Relaxation rate of a birth–death process with saturable gain

A count n = 0, 1, 2, … rises by one at rate b(n) = 12(n + 1)/(n + 3) (saturable gain) and falls by one at rate d(n) = 4n + 0.1n(n − 1) (decay + pairwise competition). Bound the generator's gap Δ, with no cut-off on n.

Bounds are rounded outwards (lower ones down, upper ones up), and the constant B in Hardy's inequality is rounded up. Percentages come from the printed bounds.

For any observable f, the differences f(n+1) − f(n) decay under a tridiagonal matrix whose row n is −d(n), a(n) = b(n) + d(n+1), −b(n+1). Constants drop out, so its lowest level is Δ. A positive trial vector with successive ratios v(n) gives Chen's Barta-type bound Δ ≥ inf κ(n), κ = a(n) − d(n)/v(n−1) − b(n+1)v(n).
With v = 1, κ = (n³ + 27n² + 152n + 120)/[5(n + 3)(n + 4)], and runs 2, 3, 3.6, 141/35, 153/35, 14/3, …. Its least value is at n = 0, so Δ ≥ 2.

From π(n+1)/π(n) = b(n)/d(n+1), the equilibrium π runs 0.289, 0.289, 0.212, 0.121, 0.056, 0.022, 0.0073, 0.0021, …, with median 1. Hardy's inequality gives Δ ≥ 1/(4B), where B is the largest product of a tail's probability and the resistance Σ1/(πb) between it and the median. From the unrounded π, the largest on each side are 1/b(0) = 1/4 for n = 0 and 0.209 × 1.23 for n ≥ 3. So Δ ≥ 1/(4 × 0.258) ≥ 0.968.

To force κ ≥ x, take p(n) = b(n+1)v(n) from the pivots p(n) = a(n) − x − b(n)d(n)/p(n−1):
n | b | d | a | p at x = 3.14, rounded down | at 3.15, up
0 | 4 | 0 | 8 | 4.86 | 4.85
1 | 6 | 4 | 14.2 | 6.12 | 6.11
2 | 7.2 | 8.2 | 19.8 | 7.01 | 6.99
3 | 8 | 12.6 | 25.2 | 7.68 | 7.63
4 | 60/7 | 17.2 | 214/7 | 8.23 | 8.1
5 | 9 | 22 | 36 | 8.8 | 8.41
6 | 28/3 | 27 | 623/15 | 9.75 | 8.42
7 | 9.6 | 32.2 | 47.2 | – | 7.34
8 | 108/11 | 37.6 | 2916/55 | – | −0.426
As p(6) ≥ b(7), continue with v = 1. Then κ(7 + j) − 3.14 ≥ (10j³ + 323j² + 3473j + 11230)/[50(j + 10)(j + 11)] ≥ 0, so Δ ≥ 3.14. The pivot −0.426 shows that a finite block has a level at or below 3.15, so Δ ≤ 3.15.

The same two tests, with x optimized:
pivots kept | tail v | Δ ≥ | Δ ≤ | width over the best upper bound | seconds
2 | 1 | 2.57 | 5.31 | 87% | 0.1
3 | 1 | 2.88 | 4.17 | 41% | 0.1
5 | 1 | 3.108 | 3.34 | 7.4% | 0.1
7 | 1 | 3.1420 | 3.168 | 0.83% | 0.1
9 | 1 | 3.14486 | 3.1466 | 0.055% | 0.1
10 | 1 | 3.14498 | 3.14534 | 0.011% | 0.1
12 | 1 | 3.14501 | 3.14503 | <0.001% | 0.1

So 3.14501 ≤ Δ ≤ 3.14503, a width of under 0.001% of the upper bound. Hardy reaches 31% of that bound, and v = 1 reaches 64%. The test function n has ⟨b⟩/Var n ≈ 6.163/1.913, about 1.02 times that bound (uncertified).